XY square pyramid of five spins with a uniform cavity mode

With Pauli matrices X, Y, Z, and no cut-off on the quanta, whose energy is the unit,
H = h + a†a + gV(a + a†), g = 0.4,
h = Z₁ + Z₂ + Z₃ + Z₄ + Z₅ − 0.5(X₁X₂ + Y₁Y₂ + X₁X₃ + Y₁Y₃ + X₁X₄ + Y₁Y₄ + X₁X₅ + Y₁Y₅ + X₂X₃ + Y₂Y₃ + X₂X₅ + Y₂Y₅ + X₃X₄ + Y₃Y₄ + X₄X₅ + Y₄Y₅),
V = X₁ + X₂ + X₃ + X₄ + X₅.
Enclose the lowest energy E.

Bounds are rounded outwards (lower ones down, upper ones up). Gaps come from the printed numbers.

h has the lowest level −6.236. With |A|² = A†A, dropping |a + gV|² leaves h − 0.16V² ≥ −9.147, where
V² = 5 + 2(X₁X₂ + X₁X₃ + X₁X₄ + X₁X₅ + X₂X₃ + X₂X₄ + X₂X₅ + X₃X₄ + X₃X₅ + X₄X₅).
The bound ignores the commutators
C = [h, V] = 2i(Y₁ + Y₂ + Y₃ + Y₄ + Y₅) + i(Y₁Z₂ + Z₁Y₂ + Y₁Z₃ + Z₁Y₃ + Y₁Z₄ + Z₁Y₄ + Y₁Z₅ + Z₁Y₅ + Y₂Z₃ + Z₂Y₃ + Y₂Z₅ + Z₂Y₅ + Y₃Z₄ + Z₃Y₄ + Y₄Z₅ + Z₄Y₅),
D = [V, C] = −4(Z₁ + Z₂ + Z₃ + Z₄ + Z₅) + 4(Y₁Y₂ − Z₁Z₂ + Y₁Y₃ − Z₁Z₃ + Y₁Y₄ − Z₁Z₄ + Y₁Y₅ − Z₁Z₅ + Y₂Y₃ − Z₂Z₃ + Y₂Y₅ − Z₂Z₅ + Y₃Y₄ − Z₃Z₄ + Y₄Y₅ − Z₄Z₅),
C†C = 36 + 16Z₁ + 12(Z₂ + Z₃ + Z₄ + Z₅) + 2(X₁X₂ + X₁X₃ + X₁X₄ + X₁X₅ + X₂X₃ + Z₂Z₃ + X₂X₅ + Z₂Z₅ + X₃X₄ + Z₃Z₄ + X₄X₅ + Z₄Z₅) + 12(Y₁Y₂ + Y₁Y₃ + Y₁Y₄ + Y₁Y₅) + 4(Z₁Z₂ + Z₁Z₃ + Z₁Z₄ + Z₁Z₅) + 10(Y₂Y₃ + Y₂Y₅ + Y₃Y₄ + Y₄Y₅) + 14(Y₂Y₄ + Y₃Y₅) + 6(Z₂Z₄ + Z₃Z₅) + 8(Y₁Y₂Z₃ + Y₁Z₂Y₃ + Z₁Y₂Y₃ + Z₁Y₂Y₄ + Y₁Y₂Z₅ + Y₁Z₂Y₅ + Z₁Y₂Y₅ + Y₁Y₃Z₄ + Y₁Z₃Y₄ + Z₁Y₃Y₄ + Z₁Y₃Y₅ + Y₁Y₄Z₅ + Y₁Z₄Y₅ + Z₁Y₄Y₅ + Y₂Z₃Y₄ + Z₂Y₃Y₅ + Y₂Y₄Z₅ + Y₃Z₄Y₅) + 4(Y₁Y₂Z₄ + Y₁Z₂Y₄ + Y₁Y₃Z₅ + Y₁Z₃Y₅ + Y₂Y₃Z₄ + Z₂Y₃Y₄ + Y₂Y₃Z₅ + Y₂Z₃Y₅ + Y₂Z₄Y₅ + Z₂Y₄Y₅ + Y₃Y₄Z₅ + Z₃Y₄Y₅) + 2(Y₁Y₂Z₃Z₄ + Y₁Z₂Z₃Y₄ + Z₁Y₂Y₃Z₄ + Z₁Z₂Y₃Y₄ + Y₁Z₂Y₃Z₅ + Y₁Z₂Z₃Y₅ + Z₁Y₂Y₃Z₅ + Z₁Y₂Z₃Y₅ + Y₁Y₂Z₄Z₅ + Y₁Z₂Y₄Z₅ + Z₁Y₂Z₄Y₅ + Z₁Z₂Y₄Y₅ + Y₁Y₃Z₄Z₅ + Y₁Z₃Z₄Y₅ + Z₁Y₃Y₄Z₅ + Z₁Z₃Y₄Y₅ + Y₂Y₃Z₄Z₅ + Y₂Z₃Z₄Y₅ + Z₂Y₃Y₄Z₅ + Z₂Z₃Y₄Y₅) + 4(Y₁Z₂Y₃Z₄ + Z₁Y₂Z₃Y₄ + Y₁Y₂Z₃Z₅ + Z₁Z₂Y₃Y₅ + Y₁Z₂Z₄Y₅ + Z₁Y₂Y₄Z₅ + Y₁Z₃Y₄Z₅ + Z₁Y₃Z₄Y₅ + Y₂Z₃Y₄Z₅ + Z₂Y₃Z₄Y₅).

Eigenstates have ⟨[H, Va]⟩ = ⟨(C − V)a − gV²⟩ = 0. Adding cg times this and its adjoint turns the square into |a + g(1 − c)V − gcC|², and leaves h − g²[(1 + c²)V² − c(1 − c)D + c²C†C]. Its lowest level, a lower bound on E for any c, is at least −9.101 at c = 0.02, −9.082 at 0.03, −9.052 at 0.05, −9.053 at 0.1 and −9.142 at 0.15 (near the best of eleven values tried, 10 ms in all). For c = 0.05 the operator is
h − 0.1604V² + 0.0076D − 0.0004C†C.

The adiabatic bound works with the coordinate q = (a + a†)/2 instead. The zero-point energy of an oscillator of frequency κ gives a†a ≥ (1 − κ²)q² − (1 − κ)/2, and what is left can be minimized at each q. The lowest level of h + 0.8qV is concave in q, so it lies above its chords, and its slope is at most 4 in size. At q = 0, ±0.4, …, ±2.4 it is at least −6.237, −7.223, −8.566, −9.99, −11.456, −12.95, −14.464. With κ = 0.05 the worst piece is −5.48 − 3.735q + 0.9975q² − 0.475, at q ≈ 1.872, so E ≥ −9.452. A finer and wider grid gives −9.449 at κ = 0.05, and a coherent state at q = 1.9 gives E ≤ −8.963.

Ritz gives −7.172 with 1 quantum, −7.811 with 2, −8.529 with 4, −8.945 with 8 and −8.9800632 with 16. From below, E ≥ x if every 32×32 pivot Fₙ = h + n − x − (n + 1)g²VFₙ₊₁⁻¹V is positive, where a completed square shows Fₙ ≥ n/2 for large n. With that and Ritz at 33 quanta, E is in [−8.9800665, −8.9800664] (60 ms). Relative to the shift from h's level (≈ 2.74) the gaps are 6.1% (square), 2.6% (commutator) and 17% (adiabatic).

uncertified means | h | V² | D | C†C
lowest level at c = 0 | −5.60 | 22.16 | 16.12 | 26.89
at c = 0.05 | −5.55 | 22.45 | 14.00 | 26.25
Ritz state, with ⟨a†a⟩ ≈ 3.5 | −5.47 | 22.47 | 9.46 | 36.47

As g varies, with the lower bounds on the left:
g | square | commutator (c) | adiabatic (κ) | E | coherent state
0.1 | −6.369 | −6.351 (0.2) | −6.453 (0.7) | [−6.323, −6.322] | −6.236
0.2 | −6.804 | −6.756 (0.15) | −6.997 (0.3) | [−6.667, −6.666] | −6.582
0.3 | −7.658 | −7.610 (0.1) | −7.960 (0.15) | [−7.521, −7.520] | −7.492
0.4 | −9.147 | −9.052 (0.05) | −9.449 (0.05) | [−8.981, −8.980] | −8.963
0.6 | −13.755 | −13.645 (0.05) | −14.086 (0.05) | [−13.597, −13.596] | −13.586
0.8 | −20.501 | −20.422 (0.03) | −20.881 (0) | [−20.385, −20.384] | −20.379